Grand potential of free fermions on the simple cubic lattice with two types of bond at T = 1

The infinite simple cubic lattice has sites A and B in each cell (r₁,r₂,r₃). With a bare letter meaning cell 0, the bonds of type 1 are the translates of A–B, A–B(1,0,0), A–B(0,1,0), A–B(1,0,−1) and A–B(0,1,−1); those of type 2 are the translates of A–B(1,1,−1). Spinless fermions hop with the one-particle matrix h, whose elements are −2 on type 1 and −1 on type 2, with site energies 1 on A and −1 on B measured from the chemical potential. With Boltzmann's constant 1, bound W = −T ln 2 − Ω, where Ω is the grand potential per site.

Bounds are rounded outwards (lower ones down, upper ones up), and the gaps between them come from the printed numbers.

Over h's eigenvalues ε, Ω = ⟨ε⟩/2 − T⟨ln 2cosh(ε/2T)⟩. So W is the mean of g(x) = ln cosh((1/2)√x) over the spectrum of x = h². As a sum of T ln(1 + x/ν²) over Matsubara frequencies ν, g has derivatives of alternating sign. The largest absolute row sum of h is 12, so x ≤ 144. The site energies anticommute with the hopping, so x ≥ 1.

Summing the squares in a row of hᵏ gives the diagonal of h²ᵏ.
h²: 5×2² + 2×1² = 22; h⁴: 22² + 4×8² + 8×6² + 4×4² + 2×2² = 1100; h⁶: 4×102² + 94² + 74² + 4×40² + 4×32² + 8×24² + 22² + 4×20² + 8×16² + 4×10² + 8×8² + 8×6² + 5×4² + 3×2² = 76456; h⁸: 1100² + 4×624² + 8×528² + 4×376² + 2×232² + 16×144² + 8×104² + 4×96² + 8×64² + 8×52² + 8×48² + 8×24² + 4×16² + 2×4² = 6204592.

For k = 0, 1, …, the moments mₖ = ⟨xᵏ⟩ begin 1, 22, 1100, 76456, 6204592, 549876512, 51569939264, 5031088557440. The means of (144 − x)xᵏ begin 122, 2068, 81944, 4805072, 343584736, 27612278464. Those of (x − 1)xᵏ begin 21, 1078, 75356, 6128136, 543671920, 51020062752, and with both factors 1946, 79876, 4723128, 338779664.

A Gauss, Radau or Lobatto rule replaces the spectrum by a few weighted nodes with the same moments up to order K, fixing none, one or both ends of x's range as nodes. The others are the roots of a polynomial that is orthogonal under the weight which vanishes at those ends. The rule integrates a Hermite interpolant of g, whose remainder has one sign, so rules with a node at 1 give lower bounds and the others upper bounds.
K = 1: Lobatto gives (122/143) g(1) + (21/143) g(144) ≈ 0.102 + 0.779, so W ≥ 0.881.
   Gauss gives g(22), so W ≤ 1.662.
K = 2: Radau gives (88/151) g(1) + (63/151) g(154/3) ≈ 0.0700 + 1.2058, so W ≥ 1.275.
   Radau gives 0.9603 g(1034/61) + (154/3875) g(144) ≈ 1.327 + 0.211, so W ≤ 1.538.
K = 3: Lobatto gives 0.5133 g(1) + 0.47200 g(41.046) + 0.01467 g(144) ≈ 0.0617 + 1.1856 + 0.0779, so W ≥ 1.325.
   Gauss, from the roots of 77x² − 6532x + 59004, gives 0.81763 g(10.278) + 0.182368 g(74.5527) ≈ 0.7764 + 0.6609, so W ≤ 1.438.
K = 4: Radau, from the roots of 52549x² − 5932136x + 115950484, gives 0.3929 g(1) + 0.5058 g(25.15) + 0.1013 g(87.74) ≈ 0.047 + 0.921 + 0.404, so W ≥ 1.372.
   Radau, from the roots of 178767x² − 13023706x + 100689680, gives 0.76912 g(8.7924) + 0.225284 g(64.0606) + 0.005596 g(144) ≈ 0.64584 + 0.74548 + 0.02970, so W ≤ 1.422.

Gaps are relative to the last row's midpoint, W ≈ 1.40, and some odd K are skipped.
K | W ≥ | W ≤ | gap/W
5 | 1.381 | 1.405 | 1.7%
6 | 1.390 | 1.402 | 0.86%
7 | 1.3921 | 1.3977 | 0.40%
8 | 1.3942 | 1.3969 | 0.19%
10 | 1.39524 | 1.39591 | 0.048%
12 | 1.39548 | 1.39566 | 0.013%
14 | 1.395546 | 1.395593 | 0.0034%
These rules and 14 exact moments took 0.2 s. The high-temperature series begins 11/4 − 275/48 + 9557/360 − 6592379/40320 ≈ −139.9, with growing terms. Over a range of T, K = 8 gives:
T | W ≥ | W ≤
4 | 0.616948 | 0.616949
2 | 1.008764 | 1.008804
1 | 1.3942 | 1.3969
1/2 | 1.668 | 1.685
1/4 | 1.828 | 1.855

Now reverse the hopping's sign on the A–B(1,0,0) and A–B(1,1,−1) bonds.
h²: 5×2² + 2×1² = 22; h⁴: 22² + 4×6² + 4×4² + 6×2² = 716; h⁶: 78² + 2×70² + 2×54² + 42² + 22² + 2×20² + 8×16² + 2×12² + 2×10² + 16×8² + 6×6² + 5×4² + 7×2² = 28648.
The moments become 1, 22, 716, 28648, 1292464, 62887712, …, first differing at m₂. With the same K for both models, it takes K = 3 to prove that this lowers Ω, by W ≥ 1.491 against the old bound, W ≤ 1.438.